Pairing of 28 active electrons in shells of a cubic grain: quasi-spin bounds

Above two frozen levels, the model keeps five levels at ε = 0, 2, 3, 5, 8 (in model units), with room for Ω = 3, 3, 1, 6, 3 time-reversed pairs. All 28 electrons are paired (seniority 0). With p_j pairs in level j, and S₊ = Σ S_j₊ creating a pair in any state,
H = 4 p₂ + 6 p₃ + 10 p₄ + 16 p₅ − G S₊S₋, G = 0.25.
Bound the lowest energy E in this sector.

Bounds are rounded outwards (lower ones down, upper ones up), and the terms that go into them to the safe side. Gaps come from the printed numbers, unless stated otherwise.

The levels are quasi-spins 3/2, 3/2, 1/2, 3, 3/2, with S_j₊S_j₋ = p_j(Ω_j − p_j + 1). The Fermi sea p = (3, 3, 1, 6, 1) gives E ≤ 94 − 0.25·(3·1 + 3·1 + 1·1 + 6·1 + 1·3) = 90. The total quasi-spin is ≤ 8, so its Casimir gives S₊S₋ ≤ 14·3 = 42 and E ≥ 94 − 0.25·42 = 83.5. The state φ that attains 42 fills each level to 7/8, and has energy (7/8)·126 − 10.5 ≤ 99.750.

Schur complement. The state φ draws 14 of 16 places without replacement, so its energy variance is (14·2/15)·[1452/16 − (126/16)²] ≤ 53.6375. Orthogonal to φ the quasi-spin is ≤ 7, so S₊S₋ ≤ 13·2 and H ≥ 94 − 0.25·26 = 87.5. The lower root of (99.75 − E)(87.5 − E) = 53.6375 gives E ≥ 84.077.

Two-level pieces. Write H as a sum of four pieces, each with one step of the spectrum and a share of G, so that E is at least the sum of their minima. With q pairs above level k, a piece is tridiagonal in q, for two quasi-spins that Perron–Frobenius makes maximal.
k | piece | quasi-spins | q | lowest ≥
1 | 4 q − 0.00025 S₊S₋ | 3/2, 13/2 | 11 to 13 | 43.9909
2 | 2 q − 0.00025 S₊S₋ | 3, 5 | 8 to 10 | 15.9924
3 | 4 q − 0.00025 S₊S₋ | 7/2, 9/2 | 7 to 9 | 27.9929
4 | 6 q − 0.24925 S₊S₋ | 13/2, 3/2 | 1 to 3 | 1.0613
Piece 1 has diagonal (43.991, 47.993, 51.996) and off-diagonal −0.00025·(√72, √52). Shifted by −43.9909, its pivots are 0.000100, 3.96, 8.0 > 0.
Piece 2 has diagonal (15.9925, 17.993, 19.9945) and off-diagonal −0.00025·(√108, 10). Shifted by −15.9924, its pivots are 0.000100, 1.93, 4.0 > 0.
Piece 3 has diagonal (27.993, 31.993, 35.994) and off-diagonal −0.00025·(√112, √108). Shifted by −27.9929, its pivots are 0.000100, 3.93, 8.0 > 0.
Summing all four, E ≥ 89.037.

Barta. No off-diagonal element of H is positive, so E is at least the least local energy Hψ/ψ of any ψ > 0. With the amplitude Π x_j^p_j on each placement of the 14 pairs, Hψ/ψ = Σ 2ε_j p_j − G[14 + (Σ p_j/x_j)(Σ (Ω_j − p_j) x_j)]. For x = 1, 0.7664, 0.6501, 0.4161, 0.06574, the five lowest of the 14 fillings p and the highest are
(1, 3, 1, 6, 3): 126 − 0.25·(14 + 66.5066·2) ≥ 89.246
(3, 2, 0, 6, 3): 116 − 0.25·(14 + 65.6636·1.4165) ≥ 89.246
(3, 3, 1, 4, 3): 106 − 0.25·(14 + 63.7001·0.8322) ≥ 89.247
(3, 3, 1, 6, 1): 94 − 0.25·(14 + 38.0837·0.13148) ≥ 89.248
(3, 1, 1, 6, 3): 118 − 0.25·(14 + 65.897·1.5328) ≥ 89.248
(2, 3, 1, 6, 2): 110 − 0.25·(14 + 52.2952·1.06574) ≥ 92.566
So E ≥ 89.246.

Cauchy–Schwarz. Here the hole ordering S₊S₋ = S₋S₊ + 12 does better. With weights w = 0.045749, 0.060515, 0.024053, 0.234608, 0.635075 of sum 1, S₋S₊ ≤ Σ S_j₋S_j₊/w_j, so H ≥ Σ f_j(p_j) − 3 with convex f_j:
f₁ = −(0.25/0.045749)(p + 1)(3 − p), increments −5.4646, 5.4646, 16.3938
f₂ = 4 p − (0.25/0.060515)(p + 1)(3 − p), increments −0.1312, 8.1312, 16.3936
f₃ = 6 p − (0.25/0.024053)(p + 1)(1 − p), increments 16.3937
f₄ = 10 p − (0.25/0.234608)(p + 1)(6 − p), increments 5.7376, 7.8688, 10.0000, 12.1312, 14.2624, 16.3936
f₅ = 16 p − (0.25/0.635075)(p + 1)(3 − p), increments 15.6063, 16.3937, 17.1810
The 14 smallest increments end at 16.3937 (next: 16.3938) and give p = (2, 3, 1, 6, 2), so E ≥ −16.39381 + 12 + 6 + 60 + 30.81903 − 3 ≥ 89.4252.

The projected BCS state (S₁₊ + 0.76 S₂₊ + 0.64 S₃₊ + 0.4 S₄₊ + 0.048 S₅₊)¹⁴|0⟩/14! has a squared norm of about 1.02×10⁻⁸, the t¹⁴ coefficient of (1 + t)³ (1 + 0.5776 t)³ (1 + 0.4096 t) (1 + 0.16 t)⁶ (1 + 0.002304 t)³. It has ⟨p⟩ ≈ 2.99, 2.99, 0.995, 5.92, 1.10 and, from unrounded values, Σ 2ε_j⟨p_j⟩ ≤ 94.76984 and ⟨S₊S₋⟩ ≥ 21.33307, so E ≤ 94.76984 − 0.25·21.33307 ≤ 89.4366. Barta's least and greatest local energies Hψ/ψ for a converged ψ > 0 (14 components, 20 ms) give 89.4342 ≤ E ≤ 89.4343, with ⟨p⟩ ≈ 2.99, 2.99, 0.995, 5.92, 1.11. That upper bound is a gain of 0.5657 on the sea, of which this projected state misses 0.41%.

The column G = 0.25 gives the gap from each lower bound above to 89.4343, as a share of that gain. The other two use their own gains, and retuned, unrounded bounds.
method | G = 0.0625 | G = 0.25 | G = 1 | time
Casimir | 6080% | 1049% | 99% | <1 ms
Schur | 13486% | 947% | 32% | <1 ms
two-level pieces | 47% | 70% | 12% | 70 ms
Barta | 47% | 33% | 1.9% | 40 ms
Cauchy–Schwarz | 0.034% | 1.6% | 17% | 60 ms